Ground-state conditions on ⟨X⟩ for the mixed-field Ising model on a modulated honeycomb lattice, J = (0.8, −0.2, 1), g = 1.2, h = 2

Spins 1/2 with Pauli matrices X, Y, Z sit on an infinite honeycomb lattice with a periodic pattern of couplings. Its 2D cell has eight sites (A1 to A6, B1, B2), and B1(−1,1) is B1 shifted by (−1,1) cells. Each cell's twelve bonds form three symmetry classes:
class 1, J₁ = 0.8: A1–A3, A2–A4, A5–A6 (making dimers)
class 2, J₂ = −0.2: A1–A2, A3–A6, A4–A5 (making dimers)
class 3, J₃ = 1: A1–B2, A2–B1, A3–B1(−1,1), A4–B2(0,−1), A5–B1(−1,0), A6–B2(−1,0) (making three-arm stars)
H = Σ J ZᵢZⱼ − h Σ Xᵢ − g Σ Zᵢ counts each bond once, with g = 1.2 and h = 2. Bound x(A), the mean of ⟨X⟩ over the A sites, from both sides, for every periodic state that has the least energy per site, e.

Bounds and ranges are rounded outwards (lower ends down, upper ends up). Widths and percentages come from the printed numbers.

Let z₁, z₂, z₃ be the means of ⟨ZZ⟩ over each class, x(A), x(B) those of ⟨X⟩ over each letter's sites and m(A), m(B) those of ⟨Z⟩ over each letter's sites. Then e = 0.3 z₁ − 0.075 z₂ + 0.75 z₃ − 1.5 x(A) − 0.5 x(B) − 0.9 m(A) − 0.3 m(B). A ground state is stationary, ⟨[H, O]⟩ = 0 for any local O. It is also stable, ⟨P†[H, P]⟩ ≥ 0, as no local operator P can lower its energy (Bratteli–Kishimoto–Robinson). Both conditions are linear in the state, so they survive averaging over symmetries.

Call A1 site 0 and its neighbours A3, A2, B2 sites 1 to 3. Then
  [H, Z₀]/2i = 2Y₀
  [H, Y₀]/2i = 1.2 X₀ − 2Z₀ − 0.8 X₀Z₁ + 0.2 X₀Z₂ − X₀Z₃
For P = aZ₀ + ibY₀, stability reads a²(2x(A)) + 2ab(2) + b²(1.2 m(A) + 2x(A) − 0.8 z₁ + 0.2 z₂ − z₃) ≥ 0 for all real a and b. In particular a = ±b gives 4x(A) + 1.2 m(A) − 0.8 z₁ + 0.2 z₂ − z₃ + 4 ≥ 0 and 4x(A) + 1.2 m(A) − 0.8 z₁ + 0.2 z₂ − z₃ − 4 ≥ 0.
Stationarity of Y₀Z₁, with equivalent strings merged, is
  −0.8 x(A) + 1.2 ⟨X₀Z₁⟩ + 2⟨Y₀Y₁⟩ − 2z₁ + 0.2 ⟨X₀Z₁Z₂⟩ − ⟨X₀Z₁Z₃⟩ = 0.

Any state bounds e from above. These repeat a unit along the given cell vectors, perhaps with commuting or disjoint gates on top, so that interval arithmetic can evaluate them on the infinite lattice.
optimized unit | repeated by | e ≤
eight unentangled spins | (1,0) (0,1) | −2.2003
eight spins with 12 commuting gates exp(−iθSᶻSᶻ), one a bond, in local axes | (1,0) (0,1) | −2.2886
one 16-site cluster | (1,0) (1,−2) | −2.2847
two 12-site clusters joined by six 4-site gates | (1,0) (1,−3) | −2.2948

The matrix ⟨P†Q⟩ over any list of operators is positive semidefinite in every state. A ground state averaged over symmetries keeps its energy, so entries can be equated under translations and 6 point operations, and many vanish or coincide by spin symmetries and time reversal. Optimizing over the remaining entries, or moments, is a semidefinite program, whose dual certificate is verified in interval arithmetic. Lists are centred on A1 and B1, with 1 included, and reach is the sum of an operator's sites' distances from the centre, in bonds. This positivity uses X, Y, Z to reach 2 (30+30); H's own bond strings to reach 1 (3+3); other Pauli strings on bonds to reach 1 (24+24); products of spins two steps apart to reach 2 (81+81). Stability uses X, Y, Z to reach 1 (12+12); bond strings to reach 1 (27+27). The equations come from those short products O of two listed operators whose commutator needs no new moment. Each row minimizes and maximizes x(A), and also e where no trial energy is assumed.
row | constraints | moments | equations | x(A) | width, of the possible 2 | e | seconds for x(A)
1 | positivity, and e at most the unentangled state's | 1442 | 0 | 0.704 to 0.988 | 14% | ≥ −2.2964 | 4
2 | positivity, and e at most the best trial state's | 1442 | 0 | 0.870 to 0.907 | 1.9% | ≥ −2.2964 | 5
3 | positivity and stationarity, with no trial state | 1442 | 96 | −0.735 to 0.892 | 81% | −2.2963 to 2.8042 | 4
4 | row 3, and stability for P on one site | 1442 | 96 | 0.837 to 0.892 | 2.8% | −2.2963 to −2.2017 | 6
5 | row 3, and stability for sums of one-site operators | 1442 | 96 | 0.876 to 0.892 | 0.80% | −2.2963 to −2.2751 | 5
6 | row 5, with bond strings in those sums | 1442 | 96 | 0.888 to 0.891 | 0.15% | −2.2963 to −2.2945 | 6
7 | row 6 without stationarity | 1442 | 0 | 0.887 to 0.892 | 0.25% | −2.2964 to −2.2943 | 6
8 | row 6, and e at most the best trial state's | 1442 | 96 | 0.888 to 0.891 | 0.15% | ≥ −2.2963 | 7
9 | row 8 with longer lists | 2529 | 368 | 0.889 to 0.891 | 0.10% | ≥ −2.2961 | 42

Row 9 takes H's own bond strings to reach 3 (9+9); three-spin products to reach 2 (81+81) for positivity and X, Y, Z to reach 2 (30+30) for stability. The trial energy alone (row 2) leaves a window of 0.037, stability and stationarity alone (row 6) leave 0.003, and together (row 8) they leave 0.003. With no wavefunction at all, the conditions prove e ≤ −2.2945, which beats the unentangled state but not the best one.

The rows' certificates aren't printed. Row 9 gives the best lower bound on e, and a trial state the best upper one. So −2.2961 ≤ e ≤ −2.2948. Diagonalizing 16 sites with periods (1,0) (1,−2) gives an uncertified −2.2951.
The result is 0.889 ≤ x(A) ≤ 0.891, from row 9. The unentangled state has 0.894, which is ruled out, and the best trial state has 0.890. Row 8 also bounds other symmetry-averaged means:
mean | proved range
z₁ | −0.010 to 0.004
z₂ | 0.155 to 0.180
z₃ | −0.207 to −0.200
ZZ on A1–A4 (2 steps apart) | 0.098 to 0.150
ZZ on A1–B1 (2 steps apart) | −0.022 to 0.020
ZZ on A1–A5 (3 steps apart) | 0.054 to 0.211

At other fields, row 6 needs no trial state to give:
h | x(A) | e | width of e's range, relative to its lower end
0.5 | 0.321 to 0.536 | −1.2034 to −1.0643 | 12%
1 | 0.664 to 0.696 | −1.4700 to −1.4530 | 1.2%
1.5 | 0.823 to 0.830 | −1.8603 to −1.8553 | 0.27%
2.5 | 0.922 to 0.924 | −2.7537 to −2.7527 | 0.036%
3 | 0.942 to 0.943 | −3.2227 to −3.2221 | 0.019%
4 | 0.963 to 0.965 | −4.1799 to −4.1797 | 0.0048%